A wire network of six cells at flux 3/8 per square

1 2 3 4 4 ·
5 5 3 6 4 4

Equal digits mark the unit squares of one cell, and thin wires follow the cells' outlines. With f = 3/8 flux quanta per square, bound the lowest eigenvalue λ of (−i d/ds − a)², where a is the vector potential along a wire and junctions are Kirchhoff. In a superconductor, λ sets the Little–Parks shift of Tc.

Bounds are rounded outwards (lower ones down, upper ones up). Percentages come from the printed bounds.

From the picture's lower left corner, the junctions are at A(1, 2), B(2, 2), C(3, 2), D(0, 1), E(1, 1), F(2, 1), G(3, 1), H(2, 0), I(3, 0), J(4, 0). A ring of length P whose flux is δ from an integer costs at least (2πδ/P)². Share out each wire's kinetic energy among rings:

cells enclosed | wires | P | flux | level | share | share×level ≥
1 | AD AE DE | 4 | 3/8 | 9π²/256 | 1/4 | 0.0867
2 | AB AE BF EF | 4 | 3/8 | 9π²/256 | 1/4 | 0.0867
4 | CG CJ GJ | 10 | 3/2 | π²/100 | 1/2 | 0.0493
6 | GI GJ IJ | 4 | 3/8 | 9π²/256 | 1/4 | 0.0867
3, 5 | BC BF CG DE DH EF GI HI | 10 | 3/2 | π²/100 | 1/4 | 0.0246
1, 2, 3 | AB AD BC CG DE EF FH GI HI | 10 | 3/2 | π²/100 | 1/4 | 0.0246
1, 2, 5 | AB AD BF DH FH | 8 | 3/2 | π²/64 | 1/4 | 0.0385
3, 4, 6 | BC BF CJ FH HI IJ | 12 | 21/8 | π²/256 | 1/4 | 0.0096
2, 3, 4, 5 | AB AE BC CJ DE DH GI GJ HI | 18 | 27/8 | π²/576 | 1/4 | 0.0042

No wire's shares may exceed 1 in all, and each wire collects share×level from every ring through it. The phase θ is for later.

wire | cells beside it | ℓ | θ = 2πf∫x dy | share used | cost per probability
AB | 2 | 1 | 0 | 1 | 0.0867 + 0.0246 + 0.0385 + 0.0042 = 0.1540
AD | 1 | 2 | 0 | 3/4 | 0.0867 + 0.0246 + 0.0385 = 0.1498
AE | 1, 2 | 1 | −3π/4 | 3/4 | 0.0867 + 0.0867 + 0.0042 = 0.1776
BC | 3 | 1 | 0 | 1 | 0.0246 + 0.0246 + 0.0096 + 0.0042 = 0.0630
BF | 2, 3 | 1 | −3π/2 | 1 | 0.0867 + 0.0246 + 0.0385 + 0.0096 = 0.1594
CG | 3, 4 | 1 | −9π/4 | 1 | 0.0493 + 0.0246 + 0.0246 = 0.0985
CJ | 4 | 7 | −33π/4 | 1 | 0.0493 + 0.0096 + 0.0042 = 0.0631
DE | 1, 5 | 1 | 0 | 1 | 0.0867 + 0.0246 + 0.0246 + 0.0042 = 0.1401
DH | 5 | 3 | 0 | 3/4 | 0.0246 + 0.0385 + 0.0042 = 0.0673
EF | 2, 5 | 1 | 0 | 3/4 | 0.0867 + 0.0246 + 0.0246 = 0.1359
FH | 3, 5 | 1 | −3π/2 | 3/4 | 0.0246 + 0.0385 + 0.0096 = 0.0727
GI | 3, 6 | 1 | −9π/4 | 1 | 0.0867 + 0.0246 + 0.0246 + 0.0042 = 0.1401
GJ | 4, 6 | 2 | −3π | 1 | 0.0493 + 0.0867 + 0.0042 = 0.1402
HI | 3 | 1 | 0 | 1 | 0.0246 + 0.0246 + 0.0096 + 0.0042 = 0.0630
IJ | 6 | 1 | 0 | 1/2 | 0.0867 + 0.0096 = 0.0963

The cheapest wire bounds the whole, so λ ≥ 0.0630, set by BC and HI. From above, London's trial state has constant modulus. If its phase winds (0, 0, 1, 2, 1, 0) times around the cells, its loop currents 2πj obey Kirchhoff's equations, with lengths as resistances and winding − flux as the source:

4j₁ − j₂ − j₅ = −3/8
−j₁ + 4j₂ − j₃ − j₅ = −3/8
−j₂ + 6j₃ − j₄ − j₅ − j₆ = 1 − 3/4
−j₃ + 10j₄ − 2j₆ = 2 − 3/2
−j₁ − j₂ − j₃ + 6j₅ = 1 − 3/4
−j₃ − 2j₄ + 4j₆ = −3/8

Thus j ≈ (−0.1224, −0.1190, 0.0170, 0.0376, 0.0043, −0.0707), and Σj×(right side) ≈ 0.1412. Times 4π², over the total length 25, this gives λ ≤ 0.2230. The windings (0, 0, 1, 1, 1, 0) give the next-lowest value, 0.2888.

Solving on each wire gives an exact count. The levels below k² number Σ⌊kℓ/π⌋ plus the negative pivots of the Hermitian matrix with diagonal Σ cot kℓ and off-diagonals −Σexp(iθ)/sin kℓ.

Here every kℓ is below π, so only the pivots count.

k | pivots, A to J | count
0.3445 | 6.79, 7.07, 3.22, 4.14, 5.32, 5.53, 3.82, 4.09, 3.82, 0.0048 | 0
0.3446 | 6.79, 7.07, 3.21, 4.14, 5.31, 5.53, 3.82, 4.09, 3.82, −0.0027 | 1

The count gives 0.118680 ≤ λ ≤ 0.118750. The rings reach 53% of that upper bound, and London's exceeds it by 88%.

The three methods at this and other fields:

flux f | rings' bound, best shares | λ | London's bound | windings
1/20 | 0.0177 | 0.0302 to 0.0303 | 0.0307 | (0, 0, 0, 0, 0, 0)
1/10 | 0.0511 | 0.0999 to 0.1000 | 0.107 | (0, 0, 0, 1, 0, 0)
1/5 | 0.0347 | 0.0812 to 0.0813 | 0.172 | (0, 0, 0, 1, 1, 0)
3/10 | 0.0591 | 0.109 to 0.110 | 0.179 | (0, 0, 1, 1, 1, 0)
3/8 | 0.0679 | 0.118680 to 0.118750 | 0.223 | (0, 0, 1, 2, 1, 0)
2/5 | 0.0468 | 0.109 to 0.110 | 0.241 | (0, 0, 1, 2, 1, 0)
1/2 | 0.0772 | 0.115 to 0.116 | 0.270 | (0, 1, 1, 2, 1, 0)